LiB⁷⁺ at a bond length of 0.6, lowest π state: bounding the mean distance from the nucleus of charge 3 from both sides by a moment bootstrap

An electron moves around two fixed nuclei on the z axis: A, of charge 5, at z = −0.3, and B, of charge 3, at z = 0.3. The boron nucleus is A, not B. The electron's distances are a from A and b from B. E is the lowest level with angular momentum 1 about the z axis. In atomic units, without the constant Coulomb energy between A and B,
  H = −∇²/2 + V, with V = −5/a − 3/b.
Take it as known from a trial state that E ≤ −6.6685. The trial state's other means are not bounds, however. The task is to bound the mean distance from the nucleus of charge 3 in the exact state, without a basis set.

Use the prolate spheroidal coordinates λ = 5(a + b)/3 and μ = 5(a − b)/3, and let p = λ² − μ², so that λ ≥ 1, −1 ≤ μ ≤ 1 and V = 20μ/(3p) − 80λ/(3p). The lowest state is unique and has no nodes beyond those that its symmetry forces, so it is χ times a function of λ and μ, where χ = x + iy. As ∇²χ = 0, ∇²(χf) = χΔf, where Δf = ∇²f + 2∇χ·∇f/χ. Then
  |∇λ|² = 100(λ² − 1)/(9p), |∇μ|² = 100(1 − μ²)/(9p), ∇λ·∇μ = 0, Δλ = 400λ/(9p), Δμ = −400μ/(9p).
The quantity to bound is the mean of O = 3λ/10 − 3μ/10. In the trial state, which comes from a large variational calculation, this mean is about 0.862 (computed).

Let ψ be the lowest state, ⟨X⟩ the mean of X with weight |ψ|², and g = ∇ ln(ψ/χ). For any function f, ⟨f(H − E)⟩ = 0, which after integrating by parts reads
  ⟨f|g|²/2 + f(V − E) − Δf/4⟩ = 0.
For any vector field Y, integrating by parts gives
  ⟨Y·g + div Y/2⟩ = 0,
where div includes the weight |χ|², so that div(h∇v) = ∇h·∇v + hΔv. Here Y and ∇f must stay bounded near the charges, have no jumps, and grow at most like a power, so that no boundary term is left. The bootstrap keeps a few of these identities, forgets that they come from a wave function, and allows any probability distribution of the configuration and of g that satisfies them. The bound is the most extreme mean of any allowed distribution. An identity that this distribution already satisfies can't improve it alone. One that it violates may not either, if other distributions tie with it. To prove a bound, add the identities with multipliers, so that f and Y become sums. Completing the square in g gives
  ⟨f(V − E) − Δf/4 + div Y/2 − |Y|²/(2f)⟩ ≤ 0, provided that f ≥ 0.
As f ≥ 0, this stays true with E raised to −6.6685. Call the function in these brackets U. Then if O + U ≥ C everywhere, ⟨O⟩ ≥ C, and if O − U ≤ C everywhere, ⟨O⟩ ≤ C. “Proved” means that this was verified rigorously for all configurations by Bernstein subdivision. Proved bounds are rounded outwards. Limits are for ε → 0⁺, and a vanishing probability can still add to a mean that is large there. The distributions are rounded, so they meet even the kept identities only to within about 3% of their terms.

Each round scans a list of 26 simple identities for single additions, taking each f with its matching Y. It also looks for groups, by adding all the identities up to some degree and, if they gain, dropping the least useful in turn. It sets aside additions that gain too little, are numerically doubtful, or would bring more than 6 new identities or 14 in all. Of the rest it keeps the one with the largest estimate of ln(old gap/new gap)/(n + 1), even if another has a better bound. Here n is the number of identities added, and the gap is to the trial state's mean of O. Any other additions shown are picked afterwards, and only if their bounds are worse and don't nearly tie. The tests on the distributions also come afterwards, and play no part in the choice.

First the lower bound. Start with (1) and (2):
  (1) f = 1: ⟨|g|²⟩/2 + 20⟨μ/p⟩/3 − 80⟨λ/p⟩/3 − E = 0.
  (2) Y = ∇λ: ⟨∇λ·g⟩ + 200⟨λ/p⟩/9 = 0.
With f = 0.06 and Y = 0.09∇λ, ⟨O⟩ ≥ 0.34 is proved.
The allowed distribution with the smallest ⟨O⟩ is about this one (computed), which no wave function has:
  probability 1 at λ = 2.14, μ = 1 (on the axis, 0.34 from B), with g = −1.5∇λ
  probability 0.31ε at λ = 1, μ = ε − 1 (at A), with g = −1.5∇λ

Round 1. Some of the candidate identities, tested on this distribution with E = −6.6685:
  (3) Y = ∇μ: ⟨∇μ·g⟩ − 200⟨μ/p⟩/9 = 0.
    Here the left side is 0 − 2.76 ≈ −2.76.
  (4) f = λμ: ⟨λμ|g|²⟩/2 + 20⟨λμ²/p⟩/3 − 80⟨λ²μ/p⟩/3 − E⟨λμ⟩ = 0.
    Here the left side is 26.8 + 5.0 − 30.0 + 14.3 ≈ 16.1.
  (5) Y = λμ∇λ: ⟨λμ∇λ·g⟩ + 250⟨λ²μ/p⟩/9 − 50⟨μ/p⟩/9 = 0.
    Here the left side is −35.7 + 31.2 − 0.7 ≈ −5.2.
  (6) f = μ²: ⟨μ²|g|²⟩/2 − 50⟨1/p⟩/9 + 250⟨μ²/p⟩/9 − 80⟨λμ²/p⟩/3 + 20⟨μ³/p⟩/3 − E⟨μ²⟩ = 0.
    Here the left side is 12.5 − 2.4 + 12.1 − 20.1 + 0.8 + 6.7 ≈ 9.6.
  (7) Y = μ²∇λ: ⟨μ²∇λ·g⟩ + 200⟨λμ²/p⟩/9 = 0.
    Here the left side is −16.7 + 16.7 ≈ 0.0.
  (8) Y = μ∇μ: ⟨μ∇μ·g⟩ + 50⟨1/p⟩/9 − 250⟨μ²/p⟩/9 = 0.
    Here the left side is 0 + 2.4 − 12.1 ≈ −9.7.
Adding identities to those kept so far would give (computed):
  (3): ⟨O⟩ ≥ 0.36
  (4) and (5): no gain (meaning under about 1% of what is left to gain)
  (6) and (7): ⟨O⟩ ≥ 0.61
  (8): ⟨O⟩ ≥ 0.64
Keep (8). With f = 0.21 and Y = 0.26∇λ − 0.07μ∇μ, ⟨O⟩ ≥ 0.63 is proved.
The allowed distribution with the smallest ⟨O⟩ is about this one (computed), which no wave function has:
  probability 0.68 at λ = 2.34, μ = 0.31 (0.61 from B), with g = −1.24∇λ + 0.1∇μ
  probability 0.32 at λ = 1.77, μ = −0.6 (0.35 from A), with g = −1.24∇λ − 0.2∇μ

Round 2. Some of the candidate identities, tested on this distribution with E = −6.6685:
  (9) Y = λ∇μ: ⟨λ∇μ·g⟩ − 200⟨λμ/p⟩/9 = 0.
    Here the left side is 0.007 + 0.686 ≈ 0.693.
  (3) as above.
    Here the left side is −0.037 + 0.668 ≈ 0.631.
  (10) f = μ: ⟨μ|g|²⟩/2 + 100⟨μ/p⟩/9 − 80⟨λμ/p⟩/3 + 20⟨μ²/p⟩/3 − E⟨μ⟩ = 0.
    Here the left side is 0.229 − 0.334 + 0.823 + 0.358 + 0.125 ≈ 1.201.
  (11) f = λ: ⟨λ|g|²⟩/2 − 100⟨λ/p⟩/9 − 80⟨λ²/p⟩/3 + 20⟨λμ/p⟩/3 − E⟨λ⟩ = 0.
    Here the left side is 15.1 − 5.6 − 28.1 − 0.2 + 14.4 ≈ −4.4.
  (12) Y = λ∇λ: ⟨λ∇λ·g⟩ + 250⟨λ²/p⟩/9 − 50⟨1/p⟩/9 = 0.
    Here the left side is −24.2 + 29.3 − 1.3 ≈ 3.8.
Adding identities to those kept so far would give (computed):
  (9): no gain
  (3): ⟨O⟩ ≥ 0.652
  (11) and (12): ⟨O⟩ ≥ 0.667
  (3), (10), (11) and (12): ⟨O⟩ ≥ 0.746
Keep (3), (10), (11) and (12). Leaving one of them out would give, for example (computed):
  (3), (10) and (11) alone: ⟨O⟩ ≥ 0.671
  (3), (11) and (12) alone: ⟨O⟩ ≥ 0.691
With f = 0.341 + 0.0284λ + 0.03μ and Y = (0.36 + 0.05λ)∇λ + (0.08 − 0.09μ)∇μ, ⟨O⟩ ≥ 0.742 is proved.
The allowed distribution with the smallest ⟨O⟩ is about this one (computed), which no wave function has:
  probability 0.766 at λ = 2.04, μ = −0.25 (0.54 from A), with g = −1.18∇λ − 0.26∇μ
  probability 0.17 at λ = 2.57, μ = 1 (on the axis, 0.47 from B), with g = −1.1∇λ + 0.023∇μ
  probability 0.064 at λ = 3.05, μ = −1 (on the axis, 0.62 from A), with g = −1.29∇λ − 0.428∇μ
  probability 0.21ε at λ = 1/ε + 1, μ = 0 (far away, in the midplane), with g = −1.76∇λ

Round 3. Some of the candidate identities, tested on this distribution with E = −6.6685:
  (6) as above.
    Here the left side is 2.02 − 1.25 + 1.38 − 3.34 + 0.13 + 1.88 ≈ 0.82.
  (7) as above.
    Here the left side is −3.48 + 2.78 ≈ −0.70.
  (13) f = λ²: ⟨λ²|g|²⟩/2 + 50⟨1/p⟩/9 − 250⟨λ²/p⟩/9 − 80⟨λ³/p⟩/3 + 20⟨λ²μ/p⟩/3 − E⟨λ²⟩ = 0.
    Here the left side tends to +∞.
  (14) Y = λ²∇λ: ⟨λ²∇λ·g⟩ + 100⟨λ³/p⟩/3 − 100⟨λ/p⟩/9 = 0.
    Here the left side tends to −∞.
Adding identities to those kept so far would give (computed):
  (6) and (7): ⟨O⟩ ≥ 0.752
  (13) and (14): ⟨O⟩ ≥ 0.810
Keep (13) and (14). With f = 0.9146 − 0.08λ + 0.042μ + 0.003λ² and Y = (0.84 − 0.02λ − 0.002λ²)∇λ + (0.2 − 0.178μ)∇μ, ⟨O⟩ ≥ 0.808 is proved.

Round 4. Some of the candidate identities:
  (15) Y = λμ∇μ: ⟨λμ∇μ·g⟩ + 50⟨λ/p⟩/9 − 250⟨λμ²/p⟩/9 = 0.
  (16) Y = μ∇λ: ⟨μ∇λ·g⟩ + 200⟨λμ/p⟩/9 = 0.
  (17) Y = λ²∇μ: ⟨λ²∇μ·g⟩ − 200⟨λ²μ/p⟩/9 = 0.
Adding identities to those kept so far would give (computed):
  (15): ⟨O⟩ ≥ 0.812
  (5): ⟨O⟩ ≥ 0.817
  (16): ⟨O⟩ ≥ 0.816
  (9): ⟨O⟩ ≥ 0.829
  (17): ⟨O⟩ ≥ 0.826
Keep (9). With f = 0.8236 − 0.106λ + 0.021μ + 0.004λ² and Y = (0.742 − 0.05λ − 0.0007λ²)∇λ + (0.26 − 0.055λ − 0.136μ)∇μ, ⟨O⟩ ≥ 0.827 is proved.

Now the upper bound. Start with (1) and (2).
No bound is found with these alone, so the search first adds (8), (9), (11) and (12).
With f = 0.163 + 0.118λ and Y = (0.23 + 0.1λ)∇λ + (0.09λ − 0.105μ)∇μ, ⟨O⟩ ≤ 0.932 is proved.
The allowed distribution with the largest ⟨O⟩ is about this one (computed), which no wave function has:
  probability 0.75 at λ = 2.13, μ = −0.35 (0.53 from A), with g = −1.07∇λ − 0.551∇μ
  probability 0.14 at λ = 6.8, μ = −1 (on the axis, 1.7 from A), with g = −0.943∇λ − 0.743∇μ
  probability 0.11 at λ = 2.2, μ = 1 (on the axis, 0.36 from B), with g = −1.06∇λ − 0.22∇μ

Round 1. Some of the candidate identities, tested on this distribution with E = −6.6685:
  (3) as above.
    Here the left side is −0.913 + 0.754 ≈ −0.159.
  (16) as above.
    Here the left side is 2.67 − 1.88 ≈ 0.79.
  (5) as above.
    Here the left side is 12.5 − 7.6 + 0.2 ≈ 5.1.
  (10) as above.
    Here the left side is −1.43 − 0.38 + 2.26 + 0.35 − 1.95 ≈ −1.15.
Adding identities to those kept so far would give (computed):
  (5): ⟨O⟩ ≤ 0.925
  (16): ⟨O⟩ ≤ 0.920
  (3), (10) and (16): ⟨O⟩ ≤ 0.881
  (3): ⟨O⟩ ≤ 0.924
Keep (3), (10) and (16). Leaving one of them out would give, for example (computed):
  (3) and (16) alone: ⟨O⟩ ≤ 0.919
  (3) and (10) alone: ⟨O⟩ ≤ 0.908
With f = 0.0437 + 0.1095λ − 0.112μ and Y = (0.1 + 0.092λ − 0.1μ)∇λ + (−0.08 + 0.084λ − 0.101μ)∇μ, ⟨O⟩ ≤ 0.8814 is proved.
The allowed distribution with the largest ⟨O⟩ is about this one (computed), which no wave function has:
  probability 0.616 at λ = 2.15, μ = 0 (in the midplane), with g = −1.07∇λ − 0.36∇μ
  probability 0.24 at λ = 3.38, μ = −1 (on the axis, 0.71 from A), with g = −0.972∇λ − 0.58∇μ
  probability 0.12 at λ = 3.5, μ = 1 (on the axis, 0.75 from B), with g = −1.02∇λ − 0.359∇μ
  probability 0.024 at λ = 1, μ = −0.49 (between A and B, 0.15 from A), with g = −1.16∇λ − 0.26∇μ
  probability 0.23ε at λ = 1/ε + 1, μ = 0 (far away, in the midplane), with g = −0.84∇λ − 0.767∇μ

Round 2. Some of the candidate identities, tested on this distribution with E = −6.6685:
  (18) Y = μ²∇μ: ⟨μ²∇μ·g⟩ + 100⟨μ/p⟩/9 − 100⟨μ³/p⟩/3 = 0.
    Here the left side is −0.017 − 0.309 + 0.536 ≈ 0.210.
  (6) as above.
    Here the left side is 1.96 − 1.10 + 1.15 − 3.27 − 0.11 + 2.44 ≈ 1.07.
  (13) as above.
    Here the left side tends to +∞.
  (14) as above.
    Here the left side tends to −∞.
  (7) as above.
    Here the left side is −3.95 + 2.73 ≈ −1.22.
  (4) as above.
    Here the left side is −1.83 + 0.82 + 3.94 − 2.69 ≈ 0.24.
  (5) as above.
    Here the left side is 4.00 − 4.11 + 0.15 ≈ 0.04.
Adding identities to those kept so far would give (computed):
  (18): ⟨O⟩ ≤ 0.8805
  (6), (13) and (14): ⟨O⟩ ≤ 0.8698
  (7): ⟨O⟩ ≤ 0.8767
  (4) and (5): ⟨O⟩ ≤ 0.8801
Keep (6), (13) and (14). Leaving one of them out would give, for example (computed):
  (6) and (13) alone: ⟨O⟩ ≤ 0.8729
  (13) and (14) alone: ⟨O⟩ ≤ 0.8771
With f = 0.24184 + 0.045λ − 0.094μ + 0.014λ² + 0.009μ² and Y = (0.2603 + 0.047λ − 0.07μ + 0.014λ²)∇λ + (0.026 + 0.06λ − 0.112μ)∇μ, ⟨O⟩ ≤ 0.8701 is proved.
The allowed distribution with the largest ⟨O⟩ is about this one (computed), which no wave function has:
  probability 0.33 at λ = 1.82, μ = −0.38 (0.43 from A), with g = −1.03∇λ − 0.437∇μ
  probability 0.33 at λ = 3.86, μ = 0.07 (1.1 from B), with g = −1.05∇λ − 0.404∇μ
  probability 0.21 at λ = 1.91, μ = 0.43 (0.44 from B), with g = −1.09∇λ − 0.27∇μ
  probability 0.11 at λ = 4.1, μ = −1 (on the axis, 0.93 from A), with g = −0.992∇λ − 0.502∇μ
  probability 0.02 at λ = 1.7, μ = −1 (on the axis, 0.21 from A), with g = −0.976∇λ − 0.52∇μ

Round 3. Some of the candidate identities, tested on this distribution with E = −6.6685:
  (17) as above.
    Here the left side is −3.45 + 3.57 ≈ 0.12.
  (7) as above.
    Here the left side is −2.20 + 2.13 ≈ −0.07.
  (18) as above.
    Here the left side is −0.090 − 0.328 + 0.614 ≈ 0.196.
  (4) as above.
    Here the left side is −2.29 + 0.64 + 4.28 − 3.01 ≈ −0.38.
  (5) as above.
    Here the left side is 4.68 − 4.46 + 0.16 ≈ 0.38.
Adding identities to those kept so far would give (computed):
  (17): ⟨O⟩ ≤ 0.8692
  (7): ⟨O⟩ ≤ 0.8696
  (18): ⟨O⟩ ≤ 0.8686
  (4) and (5): ⟨O⟩ ≤ 0.8695
Keep (18). With f = 0.14724 + 0.026λ − 0.126μ + 0.018λ² + 0.01μ² and Y = (0.164 + 0.0249λ − 0.104μ + 0.019λ²)∇λ + (−0.03 + 0.061λ − 0.0968μ + 0.01μ²)∇μ, ⟨O⟩ ≤ 0.8689 is proved.
One more round was tried, but did not end in a better proved bound.

Together, 0.827 ≤ ⟨O⟩ ≤ 0.8689.